Barta's bound for the XY model on an open chain of 9

For 9 spins 1/2, H = Σ (SᵢˣSⱼˣ + SᵢʸSⱼʸ) over 8 bonds: 1–2, 2–3, 3–4, 4–5, 5–6, 6–7, 7–8, 8–9. Bound the lowest energy E with total Sᶻ = 1/2, and the step from E to the lowest energy with Sᶻ = 3/2.

Bounds are rounded outwards (lower ones down, upper ones up) unless marked “about”, and the stars' minima are rounded down. Errors and the step's range come from the printed bounds.

Rotating the sublattice {2,4,6,8} by π about z (Marshall) makes every exchange element −1/2, so E ≥ min Hψ/ψ for any ψ > 0 on the 126 configurations with 4 spins down. If a counts antiparallel bonds, ψ = 1 has Hψ/ψ = −0.5a. As a is at most 8 and averages 8×2×4×5/(9×8) = 40/9, −4 ≤ E ≤ −2.222.

Take ψ = tᵃ with t = 1.19. Exchanging an antiparallel bond's spins adds −½t^(the change in a) to the diagonal energy. The worst configuration at each a:
a | configurations | down spins of the worst | Hψ/ψ
8 | 1 | {2,4,6,8} | −½(2t⁻¹ + 6t⁻²) ≥ −2.959
7 | 8 | {1,4,6,8} | −½(t + 1 + t⁻¹ + 4t⁻²) ≥ −2.928
6 | 18 | {2,3,6,8} | −½(t² + t + 1 + t⁻¹ + 2t⁻²) ≥ −2.930
5 | 36 | {1,4,5,8} | −½(2t² + t + 1 + t⁻¹) ≥ −2.932
4 | 30 | {2,3,6,7} | −½(3t² + t) ≥ −2.720
3 | 24 | {1,2,5,6} | −½(3t²) ≥ −2.125
2 | 7 | {3,4,5,6} | −½(2t²) ≥ −1.417
1 | 2 | {1,2,3,4} | −½(t²) ≥ −0.709
So E ≥ −2.959. Raising t worsens the row a = 5, and lowering it a = 8. Numerically, those values of a hold 26% and 6.2% of the true state's weight.

For comparison, a star of d bonds with Sᶻ = m has its lowest level at −Δ/4 − ½√((d+1)²/4 + (Δ² − 1)m²) if |m| ≤ (d − 1)/2, where Δ = 0 is the zz coupling. Its polarized states, at Δd/4, lie higher. H is the sum of the stars of 2 bonds around {2,4,6,8}, with the minima −½√(1.5² − 1×0.5²), so E ≥ −4×0.708 = −2.832.

The eigenvector certifies −2.65688 ≤ E ≤ −2.65687. Barta's and Rayleigh's bounds, each optimized, with parameters counted after symmetry and errors relative to that upper end:
  tᵃ (1 parameter): −2.942 (11%) and −2.547 (4.1%)
  a factor per bond and site (8 parameters): −2.810 (5.8%) and −2.587 (2.6%)
  + pairs at distance 2 (12 parameters): −2.750 (3.5%) and −2.640 (0.63%)
  + all pairs (19 parameters): −2.65688 (<0.001%) and −2.65687 (<0.001%)
Rayleigh's best t is about 1.382, and at its unrounded value Barta's bound is about −3.6.

With 3 spins down, such functions give [−2.347859, −2.347858]. So by them alone the step lies between −2.347859 + 2.65687 = 0.309011 and −2.347858 + 2.65688 = 0.309022. That sector's eigenvector certifies [−2.347859, −2.347858], and the two eigenvectors put the difference in [0.309011, 0.309022].